Two-electron density-matrix bounds for quintet ReF, (4e, 8o)

The bond length is set to 1.85 Å. H is the Coulomb Hamiltonian of 4 electrons in the 8 natural orbitals of a ⁵A₁ CASSCF/def2-SVP (core potential on Re) solution, with 10 inner orbitals (6 a₁, 2 b₁, 2 b₂) kept full. This finite model is defined by its integrals in double precision, and its lower bounds say nothing about the continuum.

Orbitals (C2v labels; outer means beyond the valence shells):
1 (b₁), 2 (b₂): Re 5dπ
3 (a₁), 4 (a₂): Re 5dδ
5 (b₁), 6 (b₂): outer Re f
7 (a₁), 8 (a₂): outer Re fδ

The determinant Φ with occupations |11110000⟩ and unpaired spins up lies at −176.8613 hartree. E is H's lowest quintet eigenvalue, in millihartree (mEh) from there, and −E will be called the correlation energy. How closely does each positivity condition bound E, and what does it forbid?

Energy bounds are rounded outwards (lower ones down, upper ones up). The gaps and percentages that follow come from the printed numbers, and are rounded up where marked ≤ and down where marked ≥.

⟨H⟩ is linear in the one- and two-electron density matrices (the moments), so its minimum under conditions that every state obeys is a lower bound, here certified in interval arithmetic. The minimizing moments are called the optimum. With annihilators a, occupations n = a†a and their total N, ⟨B†B⟩ ≥ 0 for any linear combination B of monomials aa (D), a†a† (Q) or a†a (G). For aaa (T1) or a†aa (T2), the three-electron terms cancel in ⟨B†B + BB†⟩ ≥ 0. With S_z = S = 2, the sum rules are ⟨X(N↑ − 4)⟩ = ⟨XN↓⟩ = ⟨XS₊⟩ = 0 for X = 1 or a†a. They fix 6 ↑↑, 0 ↑↓ and 0 ↓↓ electron pairs, and 6, 32 and 28 hole pairs. The 804 distinct moments fill blocks of these sizes.
operators | A₁ | A₂ | B₁ | B₂
D, Q, ΔS_z = 0 | 16 | 16 | 16 | 16
D, Q, ΔS_z = ±1 | 4 | 8 | 8 | 8
G, ΔS_z = 0 | 32 | 32 | 32 | 32
G, ΔS_z = ±1 | 16 | 16 | 16 | 16
T1, ΔS_z = ±1/2 | 56 | 56 | 56 | 56
T1, ΔS_z = ±3/2 | 14 | 14 | 14 | 14
T2, ΔS_z = ±1/2 | 184 | 184 | 184 | 184
T2, ΔS_z = ±3/2 | 56 | 56 | 56 | 56

H couples Φ by V = 111 mEh to a function with occupations |11001100⟩ that lies Δ = 2703 above it, so those two alone reach about Δ/2 − √(V² + Δ²/4) = −4.6. Full CI (22 ⁵A₁ functions) gives a state Ψ with the leading weights |11110000⟩ 0.996, |11001100⟩ 0.0015, |00110011⟩ 0.00057, |11000011⟩ 0.00026, |10101010⟩ 0.00022, |01011010⟩ 0.00022 and occupations 0.999, 0.999, 0.997, 0.997, 0.002, 0.002, 0.002, 0.002. Ψ proves E ≤ −11.5833 and is numerically exact, so a lower bound's gap to that is its own slack. Among cheaper upper bounds, CISD (17 functions) gives −11.563 and CISDT (21 functions) gives −11.563, with excitations counted by orbital occupations.

In the ladder, Pauli caps each spin orbital at one electron. An eigenvalue is the least value of a condition's mean square over B with coefficients of norm 1, and the last column has those below −10⁻⁵ of the next two conditions, at each optimum.
conditions | E ≥ | gap | gap over −E | seconds | eigenvalues
D | −95.2 | 83.6167 | 722% | 0.3 | Q −0.99, G −2.1
D+Pauli | −95.1 | 83.5167 | 721% | 0.3 | Q −0.99, G −2.0
DQ | −32.9 | 21.3167 | 184% | 0.3 | G −0.027, T1 −0.014
DG | −11.907 | 0.3237 | 2.8% | 0.4 | Q −0.00099, T1 −0.00099
DQG | −11.6320 | 0.0487 | 0.42% | 0.4 | T1 −0.00011, T2 −0.00020
DQG+T1 | −11.5898 | 0.0065 | 0.056% | 0.9 | –
DQG+T2 | −11.5834 | 0.0001 | ≤ 0.00087% | 1.9 | –
DQG+T1+T2 | −11.5834 | 0.0001 | ≤ 0.00087% | 2.3 | –

The D+Pauli optimum violates Q, for example on orbitals 1 [Re 5dπ] and 3 [Re 5dδ]. For B = a†₁↑a†₃↑, B†B = (1−n₁↑)(1−n₃↑) = 1 − n₁↑ − n₃↑ + n₁↑n₃↑ has the rounded mean 0.000 in Ψ, but −0.987 in that optimum. In all, Q closes 74% of the D+Pauli gap. Imposing this inequality alone gives E ≥ −94.6, or 0.8% of the gain from Q. All of Q on these 2 orbitals gives E ≥ −94.6, or 0.8% of that gain.

The DQ optimum violates G, for example on orbitals 1, 2 [Re 5dπ]. For B = a†₁↑a₂↑, B†B = (1−n₁↑)n₂↑ = n₂↑ − n₁↑n₂↑ has the mean 0.001 in Ψ, but −0.004 in that optimum. In all, G closes 99.8% of the DQ gap. Imposing this inequality alone gives E ≥ −32.0, or 4.2% of the gain from G. All of G on these 2 orbitals gives E ≥ −31.8, or 5.2% of that gain.

The DG optimum violates Q, for example on orbitals 1, 2 [Re 5dπ] and 7, 8 [outer Re fδ]. Take B₁ = a†₇↑a†₈↑ and B₂ = a†₁↑a†₂↑.
rounded mean of | Ψ | DG
B₁†B₁ = (1−n₇↑)(1−n₈↑) = 1 − n₇↑ − n₈↑ + n₇↑n₈↑ | 0.9974 | 0.9976
B₂†B₂ = (1−n₁↑)(1−n₂↑) = 1 − n₁↑ − n₂↑ + n₁↑n₂↑ | 0.0006 | 0.0004
B₁†B₂ = a₈↑a₇↑a†₁↑a†₂↑ = a†₁↑a†₂↑a₈↑a₇↑ | −0.0239 | −0.0284
In the last column the cross term's size exceeds the Cauchy–Schwarz limit √(0.9976×0.0004) = 0.0200. For B = B₁ + 25B₂, ⟨B†B⟩ = 0.9976 + 625×0.0004 − 50×0.0284 = −0.1724, against 0.1774 in Ψ. In all, Q closes 85% of the DG gap. Imposing this 2×2 block alone gives E ≥ −11.803, or 38% of the gain from Q. All of Q on these 4 orbitals gives E ≥ −11.803, or 38% of that gain.

The DQG optimum violates T1, for example on orbitals 4 [Re 5dδ], 5, 6 [outer Re f] and 7, 8 [outer Re fδ]. Take B₁ = a₈↑a₇↑a₄↑ and B₂ = a₆↑a₅↑a₄↑ (braces are anticommutators).
rounded mean of | Ψ | DQG
{B₁†, B₁} = n₄↑n₇↑n₈↑ + (1−n₄↑)(1−n₇↑)(1−n₈↑) = 1 − n₄↑ − n₇↑ − n₈↑ + n₄↑n₇↑ + n₄↑n₈↑ + n₇↑n₈↑ | 0.00211 | 0.00204
{B₂†, B₂} = n₄↑n₅↑n₆↑ + (1−n₄↑)(1−n₅↑)(1−n₆↑) | 0.00027 | 0.00021
{B₁†, B₂} = [n₄↑ + (1−n₄↑)]a†₇↑a†₈↑a₆↑a₅↑ = a†₇↑a†₈↑a₆↑a₅↑ | 0.00071 | 0.00082
In the last column the cross term's size exceeds the Cauchy–Schwarz limit √(0.00204×0.00021) = 0.00065. For B = B₁ − 2B₂, ⟨B†B + BB†⟩ = 0.00204 + 4×0.00021 − 4×0.00082 = −0.00040, against 0.00035 in Ψ. In all, T1 closes 87% of the DQG gap. Imposing this 2×2 block alone gives E ≥ −11.6309, or 2.6% of the gain from T1. All of T1 on these 5 orbitals gives E ≥ −11.6309, or 2.6% of that gain.

The DQG optimum violates T2, for example on orbitals 3, 4 [Re 5dδ], 5, 6 [outer Re f] and 7, 8 [outer Re fδ]. Take B₁ = a†₆↑a₇↑a₄↑, B₂ = a†₆↑a₈↑a₃↑, B₃ = a†₈↑a₅↑a₄↑ and B₄ = a†₇↑a₅↑a₃↑, with {B₁†, B₄} = {B₂†, B₃} = 0.
rounded mean of | Ψ | DQG
{B₁†, B₁} = n₄↑(1−n₆↑)n₇↑ + (1−n₄↑)n₆↑(1−n₇↑) = n₆↑ − n₄↑n₆↑ + n₄↑n₇↑ − n₆↑n₇↑ | 0.00255 | 0.00249
{B₂†, B₂} = n₃↑(1−n₆↑)n₈↑ + (1−n₃↑)n₆↑(1−n₈↑) | 0.00255 | 0.00249
{B₃†, B₃} = n₄↑n₅↑(1−n₈↑) + (1−n₄↑)(1−n₅↑)n₈↑ | 0.00072 | 0.00064
{B₄†, B₄} = n₃↑n₅↑(1−n₇↑) + (1−n₃↑)(1−n₅↑)n₇↑ | 0.00072 | 0.00064
{B₁†, B₂} = [(1−n₆↑) + n₆↑]a†₄↑a†₇↑a₈↑a₃↑ = a†₄↑a†₇↑a₈↑a₃↑ | −0.00044 | −0.00045
{B₁†, B₃} = −[n₄↑ + (1−n₄↑)]a†₇↑a†₈↑a₆↑a₅↑ = −a†₇↑a†₈↑a₆↑a₅↑ | −0.00071 | −0.00082
{B₂†, B₄} = [n₃↑ + (1−n₃↑)]a†₇↑a†₈↑a₆↑a₅↑ = a†₇↑a†₈↑a₆↑a₅↑ | 0.00071 | 0.00082
{B₃†, B₄} = −[n₅↑ + (1−n₅↑)]a†₄↑a†₇↑a₈↑a₃↑ = −a†₄↑a†₇↑a₈↑a₃↑ | 0.00044 | 0.00045
For B = B₁ + B₂ + 2B₃ − 2B₄, the last column gives ⟨B†B + BB†⟩ = 0.00249 + 0.00249 + 4×0.00064 + 4×0.00064 − 2×0.00045 − 4×0.00082 − 4×0.00082 − 8×0.00045 = −0.00096, against 0.00078 in Ψ. In all, T2 closes 99.8% of the DQG gap. Imposing this 4×4 block alone gives E ≥ −11.6295, or 5.1% of the gain from T2. All of T2 on these 6 orbitals gives E ≥ −11.5968, or 72% of that gain.

T2 closes 98% of the DQG+T1 gap.

The optima's moments, here and above, are uncertified. In this selection, n with no arrow counts both spins, and S is an orbital's spin.
rounded mean of | Ψ | DQG+T1+T2 | DQG+T1 | DQG | DQ
n₁, n₂ | 0.999 | 0.999 | 0.999 | 0.998 | 0.994
n₃, n₄ | 0.997 | 0.997 | 0.997 | 0.997 | 0.994
n₅, n₆, n₇, n₈ | 0.002 | 0.002 | 0.002 | 0.002 | 0.006
S₁·S₂ | 0.249 | 0.249 | 0.249 | 0.249 | 0.249
S₃·S₄ | 0.249 | 0.249 | 0.249 | 0.249 | 0.249

So −11.5834 ≤ E ≤ −11.5833. CISD provably holds at least 11.563/11.6320 ≥ 99.4% of the correlation energy by DQG, and 11.563/11.5834 ≥ 99.8% by DQG+T1+T2.